Delsarte–Yudin bounds for 49 pure states on ℂP⁶ with the logarithmic repulsion −ln r

N = 49 pure states of a system with 7 levels act as classical particles. Unit vectors x and y have the distance r = √(1 − |⟨x,y⟩|²). The energy E sums −ln r over all 1176 pairs, and E₀ is its minimum.

Bounds are rounded outwards (lower ones down, upper ones up). Gaps come from the printed bounds.

With t = |⟨x,y⟩|², a pair has f(t) = −½ ln(1 − t). The zonal polynomials of ℂP⁶ are P₁ = (7t − 1)/6, P₂ = (36t² − 16t + 1)/21, P₃ = (165t³ − 135t² + 27t − 1)/56, P₄ = (715t⁴ − 880t³ + 330t² − 40t + 1)/126, … By the addition theorem, each structure factor S_k = 1 + (2/49) Σ_pairs P_k(t) is a sum of squares. For h = Σ c_k P_k,
E = 1200.5 c₀ − 24.5 h(1) + Σ_pairs (f − h) + 24.5 Σ_(k≥1) c_k S_k,
so E₀ ≥ 1200.5 c₀ − 24.5 h(1) if h ≤ f and c₁, c₂, … ≥ 0.

Where should h touch f? The uniform moments are ⟨t^j⟩ = 1/7, 1/28, … If S₁ to S_m vanished, a particle's 48 partners would have Σ t^j = 49⟨t^j⟩ − 1 = 6, 3/4, … up to j = m. Rule m, the Gauss or Radau quadrature for these sums, puts w partners at each root t of a polynomial. As f's derivatives are nonnegative, its Hermite interpolant there is an h ≤ f. Each has c_k ≥ 0, and proves E₀ ≥ 24.5 Σ w f. The last column is the rule's own 1 + Σ w P_(m+1)(t), which no real configuration can make negative. All entries are calculated from the unrounded t and w.
m | polynomial | t (w) | f(t) | lower bound | S_(m+1)
1 | 8t − 1 | 1/8 (48) | 0.06677 | 78.5164588 | 0
The rule for m = 2 is the same. Rule 1 has S₃ = 1.5, S₄ = 0.85, S₅ = 1.0, S₆ = 1.0, S₇ = 0.97, and nothing negative up to k = 12, so by duality those degrees add nothing.

The best of 1000 numerical descents has, numerically, the same distances around every particle. Its pairs lie at t = 1/8 (×1176), where f = 0.06677. Its verified energy gives 78.5164588 ≤ E₀ ≤ 78.5164589. Random positions average 98.00, so the correlation energy (the amount that the upper bound saves) is 19.48. Relative to the correlation energy, the gap is under 10⁻⁵% at degree 1.

This configuration is thus optimal to the accuracy shown. Numerically it has S₁ = 0, S₂ = 0, S₃ = 1.50.